BC₃²²⁺ as a T: a lower bound from the local energy of a combination of Slater functions

An electron moves around these fixed nuclei, with positions (x, y, z) in bohr:
  1: charge 5 at (−0.196, 0, 0)
  2: charge 6 at (0.504, 0, 0)
  3: charge 6 at (−0.196, 0.7, 0)
  4: charge 6 at (−0.196, −0.7, 0)
E is the ground-state energy. In atomic units, without the constant repulsion between the nuclei, H = −∇²/2 + V, where V is the sum over the nuclei of −(charge)/(distance from the nucleus). Write Δ for ∇².
A variational calculation with many Gaussians gives E ≈ −39.97 (computed). The task is to prove a lower bound without a basis set.

Terms that are alike share a coefficient, and are written as sums:
  Σ is over all the nuclei
  Σ_C is over nuclei 3 and 4
  Σ_K is over the pair (1, 2), 0.70 apart
  Σ_L is over the pairs (1, 3) and (1, 4), 0.70 apart
  Σ_M is over the pairs (2, 3) and (2, 4), 0.99 apart
  Σ_T is over the triples (1, 2, 3) and (1, 2, 4)
Inside a sum, a, b and d are the electron's distances from the first, second and third nucleus. So |∇a| = 1 and Δa = 2/a, and c = ∇a·∇b is the cosine of the angle between the directions to the two nuclei. Also r² = x² + y² + z².

For a positive function P, which may have cusps but no kink across a surface, the local energy of φ = P is
  W = Hφ/φ = V − ΔP/(2P).
For any state ψ, integration by parts gives ⟨ψ|H − W|ψ⟩ = ∫|∇ψ − ψ∇φ/φ|²/2 ≥ 0, so E ≥ inf W (Barta's inequality). If P is a linear combination of fixed functions, W ≥ a given bound is one linear constraint on the coefficients for each point, so the best bound comes from linear programs, and needs no integrals. Only a few constraints are active. Adding a multiple of f to P changes W at the rate ((V − W)f − Δf/2)/P. The sum of these rates, weighted by the active constraints' Lagrange multipliers, is the rate at which the best bound starts to change, so it gives the coefficient's sign. The exception is an f that outgrows P far away, as a negative coefficient would then make P negative. Limits are for ε → 0⁺. Where W diverges, the constraint is that its leading coefficient is not negative, and the rates are those of that coefficient. The rates use the printed coefficients. Multipliers and optimized values are only computed. The multipliers add up to 1, apart from those where W diverges, and negligible ones are left out. “Proved” means that P > 0 and W ≥ the bound were verified for all configurations by interval arithmetic on boxes, with 1/r as a coordinate far away, and with each pole bounded through its coefficient. Proved bounds are rounded down, and the gaps and their percentages come from the bounds and E as printed.

Far away, W tends to −k²/2 if P falls off as exp(−kr), so the bound can only approach E if k ≤ √(−2E) ≈ 8.94. Start with equal orbitals on all the nuclei, P = Σ(exp(−7.9a)). At a nucleus, W has a pole with coefficient 7.9/P minus the charge. For one nucleus of each kind:
  nucleus 1: P ≈ 1.012, coefficient 2.806
  nucleus 2: P ≈ 1.005, coefficient 1.861
  nucleus 3: P ≈ 1.004, coefficient 1.869
No pole is negative, and E ≥ −55.8 is proved, which leaves a gap of 16 to the computed E. W is lowest at (0.15, 0, 0), 0.35 from nuclei 1 and 2, which is constraint (1).

Each new term comes from a scan of simple ones, with exponents and constants sized from the variational calculation. Every candidate in turn is added, with all the coefficients roughly optimized, and is set aside if that fails or makes them very large. One of the rest is picked by how close its bound comes to the computed E, with a penalty for a long formula. The other candidates shown are sampled afterwards, favouring those that gain, but leaving out any that beat it or nearly tie. Pairs of the candidates shown are tried too, though some may be skipped. A pair is kept only if it looks clearly better than those tried that include the term picked and have no tiny coefficient. The search also tries dropping a term that it added earlier. These tries are reported only when they are adopted.

Round 1. About 120 candidates are tried for a term βf, including these:
  f = Σ_K((a − b) exp(−7.9a)), Δf = Σ_K((2/a − 15.8(a − b)/a − 2/b + 15.8(c − 1) + 62.41(a − b)) exp(−7.9a)).
  f = Σ_K(b exp(−7.9a)), Δf = Σ_K((2/b − 15.8b/a + 62.41b − 15.8c) exp(−7.9a)). It outgrows P far away, so β ≥ 0.
  f = Σ_L((b² − a²) exp(−15b)), Δf = Σ_L((30a²/b − 90b − 225a² + 60ac + 225b²) exp(−15b)).
  f = Σ_K(ab exp(−3.95a − 3.95b)), Δf = Σ_K((2a/b + 2b/a − 7.9a(2 + c) − 7.9b(2 + c) + 2c + 31.205ab(1 + c)) exp(−3.95a − 3.95b)). It outgrows P far away, so β ≥ 0.
  f = Σ_K((a − b)² exp(−3.95a − 3.95b)), Δf = Σ_K((4(a − b)/a − 7.9(a − b)²/a − 4(a − b)/b − 7.9(a − b)²/b + 4(1 − c) + 31.205(1 + c)(a − b)²) exp(−3.95a − 3.95b)).
  f = Σ_C(exp(−7.9a)), Δf = Σ_C((62.41 − 15.8/a) exp(−7.9a)).
  f = Σ_T(exp(−2.7a − 2.7b − 2.7d)).
With all the coefficients optimized again:
  f | rate at (1) | best β | bound
  Σ_K((a − b) exp(−7.9a)) | 7.9 | 0.93 | −52.6
  Σ_K(b exp(−7.9a)) | −5.2 | no gain (meaning under about 1% of what is left to gain)
  Σ_L((b² − a²) exp(−15b)) | −0.0028 | no gain
  Σ_K(ab exp(−3.95a − 3.95b)) | 1.4 | 23 | −49.0
  Σ_K((a − b)² exp(−3.95a − 3.95b)) | −1.9 | −3.2 | −54.6
  Σ_C(exp(−7.9a)) | −0.39 | −0.72 | −55.5
  Σ_T(exp(−2.7a − 2.7b − 2.7d)) | 6.8 | 10 | −45.5
Keep Σ_T(exp(−2.7a − 2.7b − 2.7d)), so that P = Σ(exp(−7.9a)) + β Σ_T(exp(−2.7a − 2.7b − 2.7d)).
With β = 10, E ≥ −45.6 is proved, which leaves a gap of 5.6.
At the optimum, the active constraint is:
  (1) (−0.52, 0.13, 0), 0.35 from nucleus 1: multiplier 1

Round 2. About 110 candidates are tried for a term γf, including these:
  f = Σ_M(exp(−7.9a)/(0.3 + b)), Δf = Σ_M((−15.8/(a(0.3 + b)) + 62.41/(0.3 + b) − 2/(b(0.3 + b)²) + 15.8c/(0.3 + b)² + 2/(0.3 + b)³) exp(−7.9a)).
  f = r² exp(−7.9√(0.2 + r²)), Δf = (6 + 62.41r⁴/(0.2 + r²) + 7.9r⁴/((0.2 + r²)√(0.2 + r²)) − 55.3r²/√(0.2 + r²)) exp(−7.9√(0.2 + r²)). It outgrows P far away, so γ ≥ 0.
  f = Σ_M(exp(−3.95a − 3.95b)/(a + b)), Δf = Σ_M((−7.9/(a(a + b)) − 7.9/(b(a + b)) + 31.205(1 + c)/(a + b) − 2/(a(a + b)²) − 2/(b(a + b)²) + 15.8(1 + c)/(a + b)² + 4(1 + c)/(a + b)³) exp(−3.95a − 3.95b)).
  f = Σ_L(exp(−7.5a − 7.5b)), Δf = Σ_L((−15/a − 15/b + 112.5(1 + c)) exp(−7.5a − 7.5b)).
  f = Σ_K((a + b) exp(−3.95a − 3.95b)), Δf = Σ_K((2/a − 7.9(a + b)/a + 2/b − 7.9(a + b)/b − 15.8(1 + c) + 31.205(1 + c)(a + b)) exp(−3.95a − 3.95b)). It outgrows P far away, so γ ≥ 0.
  f = Σ_K(exp(−3.95a − 3.95b)), Δf = Σ_K((−7.9/a − 7.9/b + 31.205(1 + c)) exp(−3.95a − 3.95b)).
With all the coefficients optimized again:
  f | rate at (1) | best γ | bound
  Σ_M(exp(−7.9a)/(0.3 + b)) | −0.069 | no gain
  r² exp(−7.9√(0.2 + r²)) | 0.15 | 26 | −43.7
  Σ_M(exp(−3.95a − 3.95b)/(a + b)) | −0.068 | −2.5 | −45.3
  Σ_L(exp(−7.5a − 7.5b)) | −0.12 | −5.8 | −45.0
  Σ_K((a + b) exp(−3.95a − 3.95b)) | 0.11 | 6.0 | −45.1
  Σ_K(exp(−3.95a − 3.95b)) | −0.20 | −2.0 | −45.1
Keep r² exp(−7.9√(0.2 + r²)), so that P = Σ(exp(−7.9a)) + β Σ_T(exp(−2.7a − 2.7b − 2.7d)) + γr² exp(−7.9√(0.2 + r²)).
With γ = 26 and β = 9, E ≥ −43.8 is proved, which leaves a gap of 3.8.
At the optimum, the active constraints are:
  (1) (−0.37, 0.12, 0), 0.21 from nucleus 1: multiplier 0.61
  (2) (−0.08, 0, 0.16), 0.20 from nucleus 1: multiplier 0.25
  (3) (−0.38, 0.49, 0), 0.28 from nucleus 3: multiplier 0.14

Round 3. About 110 candidates are tried for a term δf, including these:
  f = y² exp(−7.9√(0.2 + r²))/(0.2 + r²), Δf = (2/(0.2 + r²) − 55.3y²/((0.2 + r²)√(0.2 + r²)) − 14y²/(0.2 + r²)² + 62.41r²y²/(0.2 + r²)² + 39.5r²y²/((0.2 + r²)²√(0.2 + r²)) + 8r²y²/(0.2 + r²)³) exp(−7.9√(0.2 + r²)).
  f = Σ_L((a + b) exp(−3.95a − 3.95b)), Δf = Σ_L((2/a − 7.9(a + b)/a + 2/b − 7.9(a + b)/b − 15.8(1 + c) + 31.205(1 + c)(a + b)) exp(−3.95a − 3.95b)).
  f = Σ_M((a² − b²) exp(−15a)), Δf = Σ_M((−90a + 30b²/a + 225a² − 225b² + 60bc) exp(−15a)).
  f = Σ_T(abd exp(−2.7a − 2.7b − 2.7d)).
With all the coefficients optimized again:
  f | rates at (1), (2), (3) | weighted sum | best δ | bound
  y² exp(−7.9√(0.2 + r²))/(0.2 + r²) | −0.040, −0.18, 0.016 | −0.067 | −9.1 | −43.43
  Σ_L((a + b) exp(−3.95a − 3.95b)) | 0.83, 0.13, 2.0 | 0.82 | 0.53 | −43.37
  Σ_M((a² − b²) exp(−15a)) | −0.000032, 0.015, −0.000015 | 0.0037 | no gain
  Σ_T(abd exp(−2.7a − 2.7b − 2.7d)) | 0.010, −0.029, 0.038 | 0.0042 | no gain
Keep Σ_L((a + b) exp(−3.95a − 3.95b)), so that P = Σ(exp(−7.9a)) + β Σ_T(exp(−2.7a − 2.7b − 2.7d)) + γr² exp(−7.9√(0.2 + r²)) + δ Σ_L((a + b) exp(−3.95a − 3.95b)).
With δ = 0.6, γ = 20 and β = 8, E ≥ −43.5 is proved, which leaves a gap of 3.5.
At the optimum, the active constraints are:
  (1) (0.42, 0, 0.19), 0.21 from nucleus 2: multiplier 0.54
  (2) (−0.149, 0, 0.203), 0.21 from nucleus 1: multiplier 0.46

Round 4. So far k = 7.9. Try other values in P = Σ(exp(−ka)) + β Σ_T(exp(−ka/3 − kb/3 − kd/3)) + γr² exp(−k√(0.2 + r²)) + δ Σ_L((a + b) exp(−0.5ka − 0.5kb)), with k/3 rounded up to two digits, optimizing the coefficients for each:
  k = 6.4: −44.0
  k = 7.1: −42.7
  k = 7.7: −43.0
  k = 7.9: −43.4
  k = 8.4: −44.4
  k = 8.9: −46.1
Keep k = 7.1, so that P = Σ(exp(−7.1a)) + β Σ_T(exp(−2.4a − 2.4b − 2.4d)) + γr² exp(−7.1√(0.2 + r²)) + δ Σ_L((a + b) exp(−3.55a − 3.55b)).
With δ = 0.2, γ = 0 and β = 5, E ≥ −42.8 is proved, which leaves a gap of 2.8.

Round 5. About 110 candidates are tried for a term ηf, including these:
  f = Σ_K((b − a) exp(−7.1b)), Δf = Σ_K((−2/a + 2/b − 14.2(b − a)/b + 14.2(c − 1) + 50.41(b − a)) exp(−7.1b)).
  f = Σ_K(b exp(−7.1a)), Δf = Σ_K((2/b − 14.2b/a + 50.41b − 14.2c) exp(−7.1a)).
  f = Σ_L((a + b)² exp(−3.55a − 3.55b)), Δf = Σ_L((4(a + b)/a − 7.1(a + b)²/a + 4(a + b)/b − 7.1(a + b)²/b + 4(1 + c) − 28.4(1 + c)(a + b) + 25.205(1 + c)(a + b)²) exp(−3.55a − 3.55b)).
  f = Σ_T(abd exp(−2.4a − 2.4b − 2.4d)).
  f = Σ_K(exp(−1.42a − 5.68b)), Δf = Σ_K((−2.84/a − 11.36/b + 2.0164(17 + 8c)) exp(−1.42a − 5.68b)).
  f = Σ_M(exp(−7.5a − 7.5b)), Δf = Σ_M((−15/a − 15/b + 112.5(1 + c)) exp(−7.5a − 7.5b)).
  f = Σ_M((a² − b²) exp(−15a)).
With all the coefficients optimized again:
  f | best η | bound
  Σ_K((b − a) exp(−7.1b)) | 0.27 | −42.14
  Σ_K(b exp(−7.1a)) | no gain
  Σ_L((a + b)² exp(−3.55a − 3.55b)) | no gain
  Σ_T(abd exp(−2.4a − 2.4b − 2.4d)) | no gain
  Σ_K(exp(−1.42a − 5.68b)) | 0.33 | −42.23
  Σ_M(exp(−7.5a − 7.5b)) | 16 | −42.59
  Σ_M((a² − b²) exp(−15a)) | 0.024 | −42.49
Keep Σ_K((b − a) exp(−7.1b)), so that P = Σ(exp(−7.1a)) + β Σ_T(exp(−2.4a − 2.4b − 2.4d)) + γr² exp(−7.1√(0.2 + r²)) + δ Σ_L((a + b) exp(−3.55a − 3.55b)) + η Σ_K((b − a) exp(−7.1b)).
With η = 0.3, δ = 1.4, γ = 0 and β = 3.5, E ≥ −42.3 is proved, which leaves a gap of 2.3.

So far, P = Σ(exp(−7.1a)) + 3.5 Σ_T(exp(−2.4a − 2.4b − 2.4d)) + 1.4 Σ_L((a + b) exp(−3.55a − 3.55b)) + 0.3 Σ_K((b − a) exp(−7.1b))
gives E ≥ −42.3. The gap is 5.8% of the binding energy, −E.

The search went further. Those steps are left out, as each gained little or was not proved, but they did lead to a better bound. The best one proved is E ≥ −41.88, which leaves a gap of 1.9, and comes from
  P = Σ(exp(−7.1a)) + 4 Σ_T(exp(−2.4a − 2.4b − 2.4d)) + 0.7 Σ_L((a + b) exp(−3.55a − 3.55b)) + 0.26 Σ_K((b − a) exp(−7.1b)) + 30 Σ_L(ab exp(−7.5a − 7.5b)).